Raising a lower bound for paired electrons, one operator at a time: 6 electrons in 5 orbitals of molecular silicon dioxide

Molecular silicon dioxide (O₂Si, SMILES O=[Si]=O, with its heavy atoms numbered from the left). It lies along z. Bond lengths in Å: O1–Si, Si–O3 1.49. We keep 6 electrons in 5 localized RHF/cc-pVDZ orbitals, and freeze the other 24. Filled in the mean field: 1 = πx(O1–Si), 2 = πy(O1–Si), 3 = πy(Si–O3). Empty: 4 = πx*(O1–Si–O3), 5 = πy*(O1–Si–O3).

We keep only the states in which every orbital is empty or holds a pair (seniority zero), so that each orbital is a pseudospin. Let b_p remove the pair from orbital p, and n_p = b_p†b_p. Operators on different orbitals commute, b_p b_p = 0 and b_p b_p† = 1 − n_p. Then H = Σ ε_p n_p + Σ_(p<q) [V_pq n_p n_q + K_pq (b_p†b_q + b_q†b_p)], where ε is the energy of a pair, V the repulsion of two pairs and K the exchange integral. It is defined by these rounded values, in millihartree, and any others are zero.
ε1 = −4799, ε2 = −4802, ε3 = −3277, ε4 = −3246, ε5 = −3194
V12 = 2309, V13 = 785, V14 = 1274, V15 = 1325, V23 = 787, V24 = 1325, V25 = 1274, V34 = 1325, V35 = 1274, V45 = 1309
K12 = 30, K14 = 71, K15 = 7, K23 = 2, K24 = 7, K25 = 71, K34 = 7, K35 = 71, K45 = 16

E₀ is the lowest energy of this H for 3 pairs. Leaving out states can only raise the energy, so a lower bound for this H is not one for the whole active space. ⟨H⟩ is linear in the moments, the expectation values of normal-ordered products. As H is real, we can take the state to be real, so that a product and its adjoint have the same moment. Minimizing ⟨H⟩ over all values of the moments that meet a chosen set of necessary conditions is a semidefinite program, and gives a lower bound (the moment or sum-of-squares hierarchy, or bootstrap).

The conditions that we impose are:
- Products of occupations have the moments of some probability distribution over determinants with 3 pairs. Any other moment has the box bounds ±0.5.
- The square O†O has ⟨O†O⟩ ≥ 0 for every real combination O of the operators in a chosen basis, so that their moment matrix ⟨A†B⟩ is positive semidefinite. The basis can hold products of b, b† and n on up to two orbitals. The matrix has a block for each change in the number of pairs: b (with nb), b† (with nb†), b†b (with 1, n and nn), bb and b†b†. A moment enters the program when it first appears in H or in a condition, so a larger basis can bring new unknowns. So we test a candidate on the known part of its matrix, leaving out the operators whose products with it are new moments.

This H is small enough to diagonalize, so we do that first. To make a trial state, we take the main kets of the exact lowest state, and optimize and round their amplitudes. This trial state, which we don't normalize, gives an upper bound. Its kets list the orbitals that hold a pair.
ψ = 200|1 2 3⟩ − 13|2 3 4⟩ − 13|1 2 5⟩ − 13|1 3 5⟩ + |2 4 5⟩
Its energy is U ≈ −9010.483, and its correlation energy, counted from its first ket, is 13.5. The orbitals hold 1.99, 1.99, 1.99, 0.01 and 0.02 electrons. By the gap we mean U minus the lower bound, and by a gain or loss a rise or fall of the lower bound. We also use E₀ to judge our progress and decide when to stop.

We start with these operators in the basis:
Block b†: b1†, b2†, b3†, b4†, b5†
The bound is then −9028.99.

At each step we look for single operators or small groups that would rule out the current minimizer, and shortlist them, mainly by cheap estimates that use ψ. We try each candidate by solving again, and keep the one that raises the bound most per operator. Those that we show or work through are picked afterwards: the winner, and a sample that favours large gains and violations. Choices are made before rounding, and ties or very near ties are broken arbitrarily. Gains, losses and computed bounds follow from the rounded gaps, so a very small gain or loss shows as zero. Moments, matrix entries, weights and other diagnostics are each rounded from unrounded values, so they can disagree in the last digits, or show as zero when small. Numbers are computed in floating point unless they are called proved. Proved bounds are rounded outwards, and the windows between them come from the printed numbers, as do percentages. By the minimizer we mean the optimal moments, taken near their analytic centre if they aren't unique.

The dual solution is a certificate: it writes ⟨H⟩ as the bound plus nonnegative terms, such as weighted squares. A term's slack is its value in ψ, so the slacks add up to the gap and show where the bound, or ψ, falls short. In a tight certificate, an operator's square can therefore have a large weight only if the operator nearly annihilates ψ. A certificate's split into squares isn't unique, so squares that we quote in different places can come from different splits.

Step 1. The gap is 18.51. We try 22 candidates, and show 8.
Terms with most slack, taking at most one from each block: 29(0.5 + ⟨b4†b5⟩) has 14.4.
(a) The minimizer has ⟨b4†b5⟩ = −0.5 (0.00 in ψ; coefficient 32 in ⟨H⟩, counting every term with this moment), ⟨n5⟩ = 0.01 and ⟨n4n5⟩ = 0.01. For O = n5b4† + 0.4 b5†,
⟨O†O⟩ = [⟨n5⟩ − ⟨n4n5⟩] + 0.16[1 − ⟨n5⟩] + 0.8⟨b4†b5⟩ = 0.00 + 0.16 − 0.40 = −0.24, against 0.17 in ψ.
Adding n5b4† would bring in the new moments ⟨n5b1†b4⟩, ⟨n5b2†b4⟩ and ⟨n5b3†b4⟩, and constrain ⟨b4†b5⟩, whose box-bound term has slack 14.4. It gains 13.10.
(b) The minimizer has ⟨n4⟩ = 0.01. For O = n4b5† + 0.4 b4†,
⟨O†O⟩ = [⟨n4⟩ − ⟨n4n5⟩] + 0.16[1 − ⟨n4⟩] + 0.8⟨b4†b5⟩ = 0.00 + 0.16 − 0.40 = −0.24, against 0.16 in ψ.
Adding n4b5† would bring in the new moments ⟨n4b1†b5⟩, ⟨n4b2†b5⟩ and ⟨n4b3†b5⟩, and constrain ⟨b4†b5⟩, whose box-bound term has slack 14.4. It gains 13.05.
Gains from other candidates: the constant, n4 and b4†b5 → 14.41; the constant and b4†b5 → 13.09; n4 and b4†b5 → 14.41; b5†b4 and n5 → 14.41; b4 and b5 → 14.14; n4b5† and n5b4† → 14.44.
We keep n5b4†. The new certificate has n5b4† in the square of n5b4† + 0.07 b5†, with weight 198, and its cross terms with n5b4† supply 29 of the coefficient 32 of ⟨b4†b5⟩ in ⟨H⟩.

If a square averages to −v at the minimizer, forcing it up to zero should raise the bound by about kv²/2, where k is its stiffness. A new operator often gains more than that, since it allows other squares too. One extra solve gives the stiffness of every square: 1/k = gᵀ(∇²Φ)⁻¹g, where g is the gradient of that average with respect to the independent moments, and Φ = −μ Σ log det is the interior-point solver's barrier, summed over the blocks and scalar inequalities, at the central path's point with μ = gap/200. These estimates can be a poor guide, so we leave them out at steps where box bounds account for much of the gap, and out of a step's table, or its set of worked examples, if that has an estimate far above the gap.

Step 2. The gap is 5.41. We try 22 candidates, and show 8.
Terms with most slack: the square of n5b4† + 0.62 b3† + 0.48 b2† + 0.32 b1† + … with weight 169 has 3.1; 240⟨n2n3n4⟩ has 1.0.
The off-diagonal moments that lower the minimizer's energy most, relative to ψ, are ⟨b3†b5⟩ = −0.086 (−0.065 in ψ; coefficient 142 in ⟨H⟩), ⟨b4†b5⟩ = −0.07 (0.00 in ψ; coefficient 32 in ⟨H⟩) and ⟨b1†b4⟩ = −0.080 (−0.065 in ψ; coefficient 142 in ⟨H⟩).
The minimizer has ⟨n1n4⟩ = 0.0064 (0.000 in ψ), ⟨b1†b4⟩ = −0.080 (−0.065 in ψ; coefficient 142 in ⟨H⟩) and ⟨n4⟩ = 0.0076. For O = n4b1† + 0.1 b4†,
⟨O†O⟩ = [⟨n4⟩ − ⟨n1n4⟩] + 0.01[1 − ⟨n4⟩] + 0.2⟨b1†b4⟩ = 0.0012 + 0.0099 − 0.0160 = −0.0049, against 0.0013 in ψ.
Adding n4b1† would bring in the new moments ⟨n4b1†b2⟩, ⟨n4b1†b3⟩ and ⟨n4b1†b5⟩, and give the enlarged matrix the lowest eigenvalue −0.0084, whose eigenvector's square has stiffness 12000, which suggests a gain of 0.42. It gains 0.23.
Other candidates:
add | lowest eigenvector of the enlarged matrix | eigenvalue −v | eigenvector's square in ψ | k | kv²/2 | gain
1, b5†b4 | b5†b4 + 0.07 | −0.0052 | 0.0093 | 38000 | 0.51 | 0.55
n1, b1†b4 | b1†b4 + 0.08 n1 | −0.0052 | 0.00025 | 32000 | 0.43 | 0.23
n2, b2†b3, n2n3 | 0.7 b2†b3 − 0.5 n2 + 0.5 n2n3 | −0.0046 | 0.00026 | 87000 | 0.92 | 0.32
b5†b4, n5 | 0.7 b5†b4 + 0.7 n5 | −0.066 | 0.0061 | 930 | 2.0 | 1.31
n5b1† | 0.8 b1† − 0.5 n5b1† + 0.07 b4† + … | −0.0040 | 0.00022 | 210000 | 1.7 | 1.56
n4b5† | 0.7 n4b5† + 0.7 n5b4† + 0.05 b5† + 0.05 b4† | −0.075 | 0.012 | 760 | 2.1 | 1.34
b1†b5†, b4†b5† | b1†b5† + 0.08 b4†b5† | −0.0064 | 0.00024 | 80000 | 1.6 | 1.56
We keep n5b1†. The new certificate has n5b1† in the square of n5b1† − 0.59 b1† + 0.07 n5b4† + 0.002 b5† + …, with weight 1902, and its cross terms with n5b1† supply 9.0 of the coefficient 14 of ⟨b1†b5⟩ in ⟨H⟩.

Step 3. The gap is 3.85. We try 22 candidates, and show 8.
Terms with most slack: the square of n5b4† + 0.34 b3† + 0.34 b2† + 0.19 n5b1† + … with weight 265 has 3.3.
Off the diagonal, the energy is lowered most by ⟨b2†b5⟩ = −0.083 (−0.064 in ψ; coefficient 142 in ⟨H⟩), ⟨b3†b5⟩ = −0.083 (−0.065 in ψ; coefficient 142 in ⟨H⟩) and ⟨b4†b5⟩ = −0.05 (0.00 in ψ; coefficient 32 in ⟨H⟩).
The minimizer has ⟨b4†b5⟩ = −0.051 (0.00 in ψ; coefficient 32 in ⟨H⟩), ⟨n3⟩ = 0.99, ⟨n4⟩ = 0.01, ⟨n5⟩ = 0.01, ⟨b3†b4⟩ = 0.00 and ⟨b3†b5⟩ = −0.08. For O = b5 + 0.9 b4 + 0.1 b3,
⟨O†O⟩ = ⟨n5⟩ + 0.81⟨n4⟩ + 0.01⟨n3⟩ + 1.8⟨b4†b5⟩ + 0.2⟨b3†b5⟩ + 0.18⟨b3†b4⟩ = 0.010 + 0.008 + 0.010 − 0.092 − 0.016 + 0.000 = −0.080, against 0.0088 in ψ.
Adding b3, b4 and b5 would give eigenvalue −0.046 and stiffness 600, so we expect 0.63. They gain 0.73.
Other candidates:
add | eigenvector | −v | in ψ | k | kv²/2 | gain
1, b2†b3, n3 | 0.8 b2†b3 + 0.4 n3 − 0.4 | −0.0027 | 0.00049 | 190000 | 0.69 | 0.92
n4, b4†b5 | 0.7 b4†b5 + 0.7 n4 | −0.045 | 0.0064 | 620 | 0.63 | 0.73
b2, b3, b5 | b5 + 0.08 b2 + 0.08 b3 | −0.0054 | 0.00074 | 79000 | 1.2 | 0.87
n2b3† | 0.7 n2b3† − 0.6 b2† + 0.3 b3† | −0.0043 | 0.00065 | 78000 | 0.72 | 0.92
n2b3†, n3b2† | 0.6 n3b2† − 0.6 n2b3† + 0.4 b2† − 0.4 b3† | −0.0092 | 0.00002 | 28000 | 1.2 | 0.92
n3b2† | 0.7 n3b2† − 0.6 b3† + 0.3 b2† | −0.0043 | 0.00065 | 76000 | 0.70 | 0.92
n4b5† | 0.7 n5b4† + 0.7 n4b5† + 0.03 b4† + 0.03 b5† | −0.050 | 0.0092 | 540 | 0.68 | 0.73
We keep n2b3†.

Step 4. The gap is 2.927. We try 22 candidates.
As a check, we then solve for each operator not yet in block b†, with these gains: n1b2† → 0.000; n2b1† → 0.002; n1b3† → 0.000; n3b1† → 0.002; n1b4† → 0.000; n4b1† → 0.000; n1b5† → 0.000; n3b2† → 0.002; n2b4† → 0.478; n4b2† → 0.513; n2b5† → 0.002; n5b2† → 0.004; n3b4† → 0.519; n4b3† → 0.519; n3b5† → 0.000; n5b3† → 0.006; n4b5† → 2.251.
The best of these is also the best of our candidates. We keep n4b5†.

Step 5. The gap is 0.676. We try 24 candidates, and show 10.
Terms with most slack: the square of n5b4† + 0.82 n5b1† + 0.28 b2† + 0.23 n4b5† + … with weight 64 has 0.53.
(a) The minimizer has ⟨n5⟩ = 0.001 (0.008 in ψ). For A = n5, B = b5†b4 and C = b5†b2,
⟨A†A⟩ = ⟨n5⟩ = 0.0010
⟨A†B⟩ = ⟨b4†b5⟩ = −0.003, ⟨B†B⟩ = ⟨n4⟩ − ⟨n4n5⟩ = 0.01
⟨A†C⟩ = ⟨b2†b5⟩ = −0.067, ⟨B†C⟩ = ⟨b2†b4⟩ − ⟨n5b2†b4⟩ = 0.00, ⟨C†C⟩ = ⟨n2⟩ − ⟨n2n5⟩ = 1.00
So O = A + 0.2B + 0.07C has ⟨O†O⟩ = −0.0043, against 0.0044 in ψ.
Adding b5†b2, b5†b4 and n5 would give eigenvalue −0.0041 and stiffness 45000, so we expect 0.38. They gain 0.152.
(b) The minimizer has ⟨n5⟩ = 0.001 (0.008 in ψ) and ⟨n2n5⟩ = 0.000 (0.004 in ψ). For A = n5b3†, B = n2b3† and C = b5†,
⟨A†A⟩ = ⟨n5⟩ − ⟨n3n5⟩ = 0.001
⟨A†B⟩ = ⟨n2n5⟩ − ⟨n2n3n5⟩ = 0.0005, ⟨B†B⟩ = ⟨n2⟩ − ⟨n2n3⟩ = 0.004
⟨A†C⟩ = ⟨b3†b5⟩ = −0.067, ⟨B†C⟩ = ⟨n2b3†b5⟩ = −0.067, ⟨C†C⟩ = 1 − ⟨n5⟩ = 1.00
So O = A + 0.6B + 0.1C has ⟨O†O⟩ = −0.0084, against 0.00002 in ψ.
Adding n5b3† would bring in the new moment ⟨n5b2†b3⟩, and give eigenvalue −0.0078 and stiffness 5000, so we expect 0.15. It gains 0.105.
Gains from other candidates: b2†b3 and b2†b4 → 0.003; b4†b3, n4 and b4†b5 → 0.254; b2, b3 and b5 → 0.306; b2, b5 and n2b3 → 0.257; n2b4† → 0.008; n5b2† → 0.095; n4b3† → 0.105; b2b3 and b2b5 → 0.101.
We keep n5b3†.

Step 6. The gap is 0.571. We try 22 candidates, and show 6.
Off the diagonal, the energy is lowered most by ⟨b2†b5⟩ = −0.0667 (−0.0642 in ψ; coefficient 142 in ⟨H⟩), ⟨b4†b5⟩ = −0.006 (0.000 in ψ; coefficient 32 in ⟨H⟩), ⟨b1†b5⟩ = −0.008 (0.000 in ψ; coefficient 14 in ⟨H⟩) and ⟨b3†b4⟩ = −0.006 (0.000 in ψ; coefficient 14 in ⟨H⟩).
The minimizer has ⟨n4⟩ = 0.009 (0.004 in ψ). For A = b2†b4† and B = b4†b5†,
⟨A†A⟩ = 1 − ⟨n2⟩ − ⟨n4⟩ + ⟨n2n4⟩ = 0
⟨A†B⟩ = ⟨b2†b5⟩ − ⟨n4b2†b5⟩ = −0.066, ⟨B†B⟩ = 1 − ⟨n4⟩ − ⟨n5⟩ + ⟨n4n5⟩ = 0.99
So O = A + 0.07B has ⟨O†O⟩ = −0.0044, against 0.00002 in ψ.
Adding b2†b4† and b4†b5† would give eigenvalue −0.0044 and stiffness 96000, so we expect 0.93, except that a gain can't exceed the gap. They gain 0.219.
Other candidates:
add | eigenvector | −v | in ψ | k | kv²/2 | gain
b3†b2, n3n5 | 0.8 n3n5 − 0.5 b3†b2 | −0.0027 | 0.00043 | 370000 | 1.3 | 0.218
b5†b2, n5, n2n5 | 0.9 n5 − 0.5 n2n5 + 0.06 b5†b2 | −0.0028 | 0.00051 | 150000 | 0.59 | 0.217
b2, b5, n2b3 | b5 + 0.07 b2 + 0.06 n2b3 | −0.0044 | 0.00004 | 79000 | 0.76 | 0.203
n4b2† | 0.8 b2† − 0.5 n4b2† + 0.06 b5† + … | −0.0027 | 0.00001 | 250000 | 0.91 | 0.220
n5b2† | 0.8 n5b2† + 0.5 b2† + 0.09 b5† + … | −0.0072 | 0.00005 | 33000 | 0.86 | 0.220
We keep n4b2†.

Step 7. The gap is 0.351. We try 22 candidates.
Terms with most slack: the square of n5b1† + 0.72 b2† + 0.5 b3† + 0.41 n5b4† + … with weight 100 has 0.21.
Off the diagonal, the energy is lowered most by ⟨b4†b5⟩ = −0.006 (0.000 in ψ; coefficient 32 in ⟨H⟩), ⟨b1†b5⟩ = −0.008 (0.000 in ψ; coefficient 14 in ⟨H⟩), ⟨b3†b4⟩ = −0.006 (0.000 in ψ; coefficient 14 in ⟨H⟩) and ⟨b2†b4⟩ = −0.004 (0.000 in ψ; coefficient 14 in ⟨H⟩).
As a check, we then solve for each operator not yet in block b†, with these gains: n1b2† → 0.000; n2b1† → 0.000; n1b3† → 0.000; n3b1† → 0.018; n1b4† → 0.000; n4b1† → 0.021; n1b5† → 0.058; n3b2† → 0.000; n2b4† → 0.004; n2b5† → 0.000; n5b2† → 0.001; n3b4† → 0.006; n4b3† → 0.039; n3b5† → 0.000.
The best of these is also the best of our candidates. We keep n1b5†. To see why n1b5† and b5† go together, note that n1b5†|1 2 3⟩ = b5†|1 2 3⟩. So this ket of ψ is annihilated by n1b5† − b5†. Its square averages to 0.004 in ψ, against 1.0 for n1b5† alone. The new certificate has n1b5† in the square of n5b1† + 0.54 b5† − 0.54 n4b5† − 0.53 n1b5† + …, with weight 154.

Step 8. The gap is 0.293. We try 22 candidates, and show 9.
(a) The minimizer has ⟨n1n5⟩ = 0.0079 (0.0083 in ψ). For A = n1b3†, B = n5b3† and C = n1b5†,
⟨A†A⟩ = ⟨n1⟩ − ⟨n1n3⟩ = 0.00397
⟨A†B⟩ = ⟨n1n5⟩ − ⟨n1n3n5⟩ = 0.00392, ⟨B†B⟩ = ⟨n5⟩ − ⟨n3n5⟩ = 0.00403
⟨A†C⟩ = ⟨n1b3†b5⟩ = −0.06299, ⟨B†C⟩ = ⟨n1b3†b5⟩ = −0.0630, ⟨C†C⟩ = ⟨n1⟩ − ⟨n1n5⟩ = 0.988
So O = A + 0.7B + 0.11C has ⟨O†O⟩ = −0.00017, against 0.000012 in ψ.
Adding n1b3† would bring in 5 new moments, and give eigenvalue −0.00021 and stiffness 360000, so we expect 0.008. It gains 0.015.
(b) The minimizer has ⟨b4†b5⟩ = −0.0055 (0.000 in ψ; coefficient 32 in ⟨H⟩), ⟨n1⟩ = 0.9958, ⟨n4⟩ = 0.0043, ⟨n1n4⟩ = 0.0001, ⟨n4n5⟩ = 0.0001 and ⟨n1b4†b5⟩ = −0.0004. For O = b4† − n1b4† + 0.8 n4b5†,
⟨O†O⟩ = [1 − ⟨n4⟩] + [⟨n1⟩ − ⟨n1n4⟩] + 0.64[⟨n4⟩ − ⟨n4n5⟩] − 2[⟨n1⟩ − ⟨n1n4⟩] + 1.6⟨b4†b5⟩ − 1.6⟨n1b4†b5⟩ = 0.9957 + 0.9957 + 0.0027 − 1.9914 − 0.0088 + 0.0006 = −0.0055, against 0.0027 in ψ.
Adding n1b4† would bring in 4 new moments, and give eigenvalue −0.0033 and stiffness 8900, so we expect 0.048. It gains 0.081.
Gains from other candidates: n1, b1†b4 and b1†b5 → 0.095; b5†b1, b5†b4 and n5 → 0.097; b5†b3, b5†b4 and n5 → 0.018; b1, b4 and b5 → 0.086; b3, b4 and b5 → 0.016; b4, b5 and n1b5 → 0.056; b1†b4†, b1†b5† and b4†b5† → 0.112.
We keep n1b4†. Note that n1b4†|1 2 3⟩ = b4†|1 2 3⟩. So this ket of ψ is annihilated by n1b4† − b4†. Its square averages to 0 in ψ, against 1.0 for n1b4† alone. The new certificate has n1b4† in the square of b4† − n1b4† − 0.14 n5b1† − 0.06 n1b5† + …, with weight 519.

Step 9. The gap is 0.212. We try 22 candidates, and show 11.
Terms with most slack: the square of n5b1† − 0.14 b5† − 0.14 b4† + 0.14 n1b4† + … with weight 500 has 0.10.
(a) The minimizer has ⟨n1n5⟩ = 0.0078 (0.0083 in ψ). For A = n1b3†, B = n5b3† and C = n1b5†,
⟨A†A⟩ = ⟨n1⟩ − ⟨n1n3⟩ = 0.00388
⟨A†B⟩ = ⟨n1n5⟩ − ⟨n1n3n5⟩ = 0.00382, ⟨B†B⟩ = ⟨n5⟩ − ⟨n3n5⟩ = 0.00402
⟨A†C⟩ = ⟨n1b3†b5⟩ = −0.0629, ⟨B†C⟩ = ⟨n1b3†b5⟩ = −0.0629, ⟨C†C⟩ = ⟨n1⟩ − ⟨n1n5⟩ = 0.988
So O = A + 0.7B + 0.1C has ⟨O†O⟩ = −0.00031, against 0.00012 in ψ.
Adding n1b3† would bring in the new moments ⟨n1b2†b3⟩, ⟨n1n4b2†b3⟩ and ⟨n1n4b3†b5⟩, and give eigenvalue −0.00042 and stiffness 250000, so we expect 0.022. It gains 0.032.
(b) The minimizer has ⟨n1b3†b4⟩ = −0.007 (0.000 in ψ; coefficient 0 in ⟨H⟩). For A = b3†b1, B = b5†b1 and C = b4†b1,
⟨A†A⟩ = ⟨n1⟩ − ⟨n1n3⟩ = 0.00388
⟨A†B⟩ = ⟨n1b3†b5⟩ = −0.0629, ⟨B†B⟩ = ⟨n1⟩ − ⟨n1n5⟩ = 0.988
⟨A†C⟩ = ⟨n1b3†b4⟩ = −0.007, ⟨B†C⟩ = ⟨n1b4†b5⟩ = 0.00, ⟨C†C⟩ = ⟨n1⟩ − ⟨n1n4⟩ = 1.00
So O = A + 0.06B + 0.01C has ⟨O†O⟩ = −0.00015, against 0.00012 in ψ.
Adding b3†b1, b4†b1 and b5†b1 would give eigenvalue −0.00018 and stiffness 1300000, so we expect 0.021. They gain 0.031.
Gains from other candidates: b4†b3, b4†b5 and n1n4 → 0.024; b3, b5 and n1b4 → 0.023; b5, n1b3 and n1b4 → 0.023; n1b4, n1b5 and n2b3 → 0.023; n1b2† → 0.013; n4b1† → 0.013; n4b3† → 0.032; b1b3, b1b4 and b1b5 → 0.024; b1†b4†, b1†b5† and b4†b5† → 0.031.
We keep n1b3†.

Step 10. The gap is 0.180. We try 22 candidates, and show 10.
Off the diagonal, the energy is lowered most by ⟨b3†b4⟩ = −0.007 (0.000 in ψ; coefficient 14 in ⟨H⟩), ⟨b1†b5⟩ = −0.005 (0.000 in ψ; coefficient 14 in ⟨H⟩), ⟨b2†b4⟩ = −0.005 (0.000 in ψ; coefficient 14 in ⟨H⟩) and ⟨b4†b5⟩ = −0.0013 (0.0000 in ψ; coefficient 32 in ⟨H⟩).
add | eigenvector | −v | in ψ | k | kv²/2 | gain
n1, b1†b4, b1†b5 | 0.7 b1†b4 + 0.7 b1†b5 + 0.05 n1 | −0.00073 | 0.000031 | 110000 | 0.029 | 0.018
b2, b5, n1b4 | n1b4 + 0.3 b5 + 0.023 b2 | −0.00029 | 0.00035 | 400000 | 0.017 | 0.018
b3, b5, n1b4 | n1b4 + 0.3 b5 + 0.03 b3 | −0.00039 | 0.00042 | 290000 | 0.022 | 0.024
b3, n1b4, n1b5 | n1b4 + 0.3 n1b5 + 0.03 b3 | −0.00039 | 0.00043 | 290000 | 0.022 | 0.024
b5, n1b3, n1b4 | n1b4 + 0.3 b5 + 0.03 n1b3 | −0.00038 | 0.00042 | 300000 | 0.022 | 0.024
n1b2, n1b4, n1b5 | n1b4 + 0.3 n1b5 + 0.023 n1b2 | −0.00029 | 0.00035 | 390000 | 0.016 | 0.018
n1b2† | 0.6 b2† − 0.6 n1b2† + 0.6 n4b2† + 0.05 n4b5† + … | −0.000022 | 0.000040 | 22000000 | 0.005 | 0.013
b1b3, b1b4, b1b5 | b1b4 + 0.3 b1b5 + 0.03 b1b3 | −0.00039 | 0.00043 | 290000 | 0.022 | 0.024
b1†b2†, b1†b5† | b1†b2† + 0.07 b1†b5† | −0.000022 | 0.000023 | 21000000 | 0.005 | 0.013
b1†b4†, b1†b5†, b4†b5† | 0.7 b1†b5† + 0.7 b1†b4† + 0.05 b4†b5† | −0.00075 | 0.000009 | 120000 | 0.034 | 0.018
We keep n1b2†.

With 10 operators added, the bound is −9010.650 and the gap is 0.167. We stop here, because little is left to gain in this way.

Gains from completing one block: b†b → 0.067; b → 0.067; b† → 0.006; bb → 0.042; b†b† → 0.018.
Putting every allowed operator into the basis would leave a gap of 0.100.

To see which of the first 9 choices still matter, we take each out of the final basis in turn:
operators | gain when added | loss if removed now
n5b4† | 13.10 | 0.456
n5b1† | 1.56 | 0.177
n2b3† | 0.92 | 0.018
n4b5† | 2.251 | 2.212
n5b3† | 0.105 | 0.341
n4b2† | 0.220 | 0.334
n1b5† | 0.058 | 0.134
n1b4† | 0.081 | 0.103
n1b3† | 0.032 | 0.032

The sum-of-squares certificate for the conditions that we chose, rounded to rational numbers and verified in exact arithmetic, proves E₀ ≥ −9010.651. These are some of its main squares:
weight | operator | slack
4371 | b3† − 0.55 n5b3† − 0.55 n1b3† − 0.27 n2b3† + … | 0.010
3826 | b2† − 0.77 n1b2† − 0.43 n4b2† − 0.09 n2b3† + … | 0.012
2019 | n5b1† − 0.55 b1† − 0.07 b4† + 0.07 n5b4† + … | 0.024
1035 | n4b2† − 0.54 n1b2† + 0.21 n2b3† − 0.16 n1b3† + … | 0.014
548 | n1b3† − 0.56 n5b3† + 0.3 n1b2† + 0.12 n1b5† + … | 0.044
505 | b1† + 0.08 n1b4† + 0.05 n1b2† + … | 0.028
Note that b1†|2 3 4⟩ = b4†|1 2 3⟩. These kets have amplitudes −13 and 200 in ψ, so they cancel in b1† + 0.065 b4†. Its square averages to 0.000018 in ψ, against 0.0042 for b1† alone.
Note that n1b3†|1 2 5⟩ = n1b5†|1 2 3⟩. These kets have amplitudes −13 and 200 in ψ, so they cancel in n1b3† + 0.065 n1b5†. Its square averages to 0 in ψ, against 0.0042 for n1b3† alone.
Note that b1†|2 3 4⟩ = n1b4†|1 2 3⟩. These kets have amplitudes −13 and 200 in ψ, so they cancel in b1† + 0.065 n1b4†. Its square averages to 0.000018 in ψ, against 0.0042 for b1† alone.

With the trial state, we have proved −9010.651 ≤ E₀ ≤ −9010.483, a window of 0.168, or 1.2% of ψ's correlation energy. Our earlier diagonalization gave E₀ ≈ −9010.584, so the lower bound is off by 0.067 and the upper by 0.101.